From density inequalities to an energy bound: Tb²⁷⁺

Tb²⁷⁺ (strontium-like terbium) has 38 electrons and a fixed nucleus, with H = Σᵢ(−½∇ᵢ² − 65/rᵢ) + W (continuum, nonrelativistic, atomic units), where W sums 1/rᵢⱼ over 703 pairs. A state with density ρ has kinetic energy T ≥ K∫ρ^(5/3) with K = 2.235 (Lieb–Thirring, with Frank, Hundertmark, Jex and Nam's constant), and ⟨W⟩ ≥ D(ρ) − C∫ρ^(4/3) with C = 1.68 (Lieb–Oxford), where D is the Hartree energy. Use them to bound Tb²⁷⁺'s lowest energy E.

Bounds are rounded outwards (lower ones down, upper ones up). Gaps and percentages come from the printed numbers.

The Hartree–Fock determinant [Kr] 4d² ³F gives E ≤ −10877. It has T = 10878 against K∫ρ^(5/3) = 8029, and a repulsion 209 below its Hartree energy against the allowance C∫ρ^(4/3) = 453 (ρ spherically averaged). So Lieb–Thirring gives away 2849, or 26% of T, and Lieb–Oxford 244.

Without W, Lieb–Thirring gives E ≥ −1.471 × 65² × 38^(1/3) ≥ −20895, where the exact shells give −65²(2/2 + 8/8 + 18/18 + 10/32) ≥ −13996. To keep W, use D(ρ) ≥ ∫Vρ − D(σ), which drops D(ρ − σ) ≥ 0. Here σ is a sum of Gaussians of charges q and radii a, with the potential V = Σq erf(r/a)/r. Then E ≥ 38μ − D(σ) + ∫min[Kρ^(5/3) − Cρ^(4/3) − (65/r − V + μ)ρ], minimized over ρ at each point. With (q, a) = (0.53, 0.0055), (3.2, 0.026), (10.7, 0.081), (23.5, 0.22) and μ = −49, E ≥ −16986. That is still 2990 below the bare shells.

Instead, apply Lieb–Thirring only to a share ε of T, just to tame the concave term, and keep the rest exact. As f(ρ) = εKρ^(5/3) − Cρ^(4/3) ≥ −C²ρ/(4εK), that costs about εT + 38C²/(4εK) = 10878ε + 12.0/ε, which suggests ε ≈ 0.033. The full bound is best at ε = 0.032, which leaves 38 electrons in h = −0.484∇² − 65/r + V − C²/(0.128K), a shift of about 9.87. Then (q, a) = (1.2, 0.013), (5.5, 0.054), (16.8, 0.16), (14.5, 0.41) gives D(σ) ≤ 2959.22 (the unrounded sum of self-energies near 44.2, 223, 704, 205 and cross terms near 134, 142, 47.9, 617, 218, 625) and, per electron, the lower bounds 1s² −1868.12, 2s² −331.29, 2p⁶ −316.87, 3s² −104.63, 3p⁶ −98.33, 3d¹⁰ −86.71, 4s² −50.20, 4p⁶ −47.64, 4d² −43.11, so E ≥ −8438.84 − 2959.22 ≥ −11399.

A better line under f is a tangent to its convex envelope g, taken at the local value of σ: f(ρ) ≥ g(σ) + g′(σ)(ρ − σ). For ε = 0.045, g = f above ρ = (C/(2εK))³ = 583, where the determinant has about 9.7 electrons. Now h = −0.4775∇² − 65/r + V + g′(σ), with (q, a) = (0.17, 0.007), (1.2, 0.016), (5.5, 0.056), (16.8, 0.16), (14.4, 0.41). The tables give its terms at a few radii (adding V's parts as rounded), and then its filled levels beside the unscreened ones.

r | σ | V | g′(σ)
0.01 | 53400 | 16 + 75 + 110 + 118 + 40 = 359 | 153
0.02 | 16800 | 8 + 55 + 106 + 118 + 40 = 327 | 52.6
0.05 | 3240 | 3 + 24 + 87 + 115 + 39 = 268 | 3.56
0.1 | 766 | 2 + 12 + 54 + 105 + 39 = 212 | −6.46
0.2 | 184 | 0.8 + 6.0 + 27.5 + 77.5 + 36.7 = 148.5 | −7.02
0.5 | 8.52 | 0.3 + 2.4 + 11.0 + 33.6 + 26.4 = 73.7 | −7.02
1 | 0.0979 | 0.2 + 1.2 + 5.5 + 16.8 + 14.4 = 38.1 | −7.02

subshell | electrons | −65²/(1.91n²) | determinant's orbital energy | level ≥
1s | 2 | −2212 | −1838 | −1809.99
2s | 2 | −553 | −326 | −324.70
2p | 6 | −553 | −312 | −312.18
3s | 2 | −246 | −99.1 | −101.48
3p | 6 | −246 | −92.6 | −95.70
3d | 10 | −246 | −80.8 | −84.86
4s | 2 | −138 | −42.4 | −47.40
4p | 6 | −138 | −39.4 | −44.98
4d | 2 | −138 | −35.0 | −40.64

With D(σ) ≤ 2985.42 (the unrounded sum of self-energies near 1.65, 35.9, 216, 704, 202 and cross terms near 13.2, 18.7, 20.1, 6.74, 128, 141, 47.5, 615, 216, 620) and ∫[σg′(σ) − g(σ)] ≤ 117.75, E ≥ −8214.18 − 2985.42 − 117.75 ≥ −11318. Other shares, with σ refitted, give:

ε | constant shift: E ≥ | tangent: E ≥ | gain
0.01 | −11978 | −11978 | none
0.02 | −11488 | −11473 | 15
0.09 | −11859 | −11407 | 452
0.2 | −13398 | −11751 | 1647

Evaluating each step in the determinant splits the gap (uncertified):

step | constant, ε = 0.032 | tangent, ε = 0.045
Lieb–Oxford | 244.0 | 244.0
Lieb–Thirring on εT | 91.2 | 128.2
replacing f by a line | 178.8 | 62.5
D(ρ − σ) | 0.4 | 0.6
the rest (orbital relaxation, mesh and rounding) | 7.6 | 5.7

The pointwise, constant and tangent bounds miss the determinant by 56%, 4.8% and 4.1% of its energy. In the last, Lieb–Oxford causes 55% of the gap. The bound −11318 closes 86% of the bare shells' gap. Onsager's smearing, which needs no share of T, gives the best bound, E ≥ −11074. The pointwise, constant and tangent bounds took 1, 2 and 9 seconds, but the constant one started from the σ of Onsager's bound, which took 6.